A Delsarte–Yudin test of an eigenspace embedding of the point graph of a generalized quadrangle of order (4, 16) as a ground state of exp(−r²) on S⁵¹

N = 325 classical particles lie on the unit sphere in ℝ⁵², and r is the chord between two. The energy E sums exp(−r²) over all 52650 pairs, and E₀ is its minimum. The candidate is the vertices of the point graph of a generalized quadrangle of order (4, 16), which is distance-regular with intersection array {68, 64; 1, 17}, projected on the eigenspace −17 of its adjacency matrix and normalized.

Bounds are rounded outwards (lower ones down, upper ones up).

A vertex has 68, 256 others at graph distances 1, 2. The eigenvalue equation for the inner products t_i at distance i reads 68t₁ = −17, 1 + 3t₁ + 64t₂ = −17t₁, so they are −1/4, 1/16. Their squares sum to 25/4 over all vertices, which confirms the dimension 325/(25/4) = 52.

With t = x·y = 1 − r²/2, a pair has f(t) = exp(2t − 2). The zonal polynomials of S⁵¹ are P₁ = t, P₂ = (52t² − 1)/51, P₃ = (18t³ − t)/17, P₄ = (1008t⁴ − 108t² + 1)/901, … Decimals are calculated from unrounded values, and then rounded.
t | partners n | f | P₂ | P₃ | P₄
−1/4 | 68 | 0.0820849986 | 3/68 | −1/544 | −29/14416
1/16 | 256 | 0.153354967 | −1/64 | −7/2048 | 143/217088
So E/N = ½ Σ n f = 22.4203257. The candidate's structure factors S_k = 1 + Σ n P_k are S₁ = 0, S₂ = 0, S₃ = 0, S₄ = 875/848, so it's a 3-design. Any configuration's S_k are sums of squares, and for h = Σ c_k P_k,
2E/N = 325c₀ − h(1) + Σ n (f − h) + Σ_(k≥1) c_k S_k.
A bound needs h ≤ f and c₁, c₂, … ≥ 0.

Equality needs h to touch f at each of the candidate's values of t, tangentially. That takes degree 3, which the design's strength covers. The divided differences of f at −1/4, −1/4, 1/16, 1/16 are
order 0: 0.0820849986, 0.0820849986, 0.153354967, 0.153354967
order 1: 0.164169997, 0.228063898, 0.306709934
order 2: 0.204460483, 0.251667313
order 3: 0.151061855
Newton's products expand as
t + 1/4 = 1/4 + P₁
(t + 1/4)² = 17/208 + (1/2) P₁ + (51/52) P₂
(t + 1/4)²(t − 1/16) = 15/3328 + (25/288) P₁ + (357/832) P₂ + (17/18) P₃
So h = 0.140519078 + 0.279513247 P₁ + 0.26534716 P₂ + 0.14266953 P₃. The slack f − h = (t + 1/4)²(t − 1/16)² f⁽⁴⁾(ξ)/24 is nonnegative, like every derivative of f.

Hence E₀/N ≥ (325c₀ − h(1))/2 ≈ (325 × 0.140519078 − 0.828049015)/2. Both slack sums vanish exactly on the candidate, so it is a ground state, and 22.420325 ≤ E₀/N ≤ 22.420326. Newton's products have no negative coefficient on P₁, P₂, …, so the proof works for every f with nonnegative derivatives: the candidate is universally optimal in Cohn and Kumar's sense.

Lower degrees give 21.78 (degree 1, contacts at −0.003) and 22.19 (degree 2, contacts at −1, 0.013).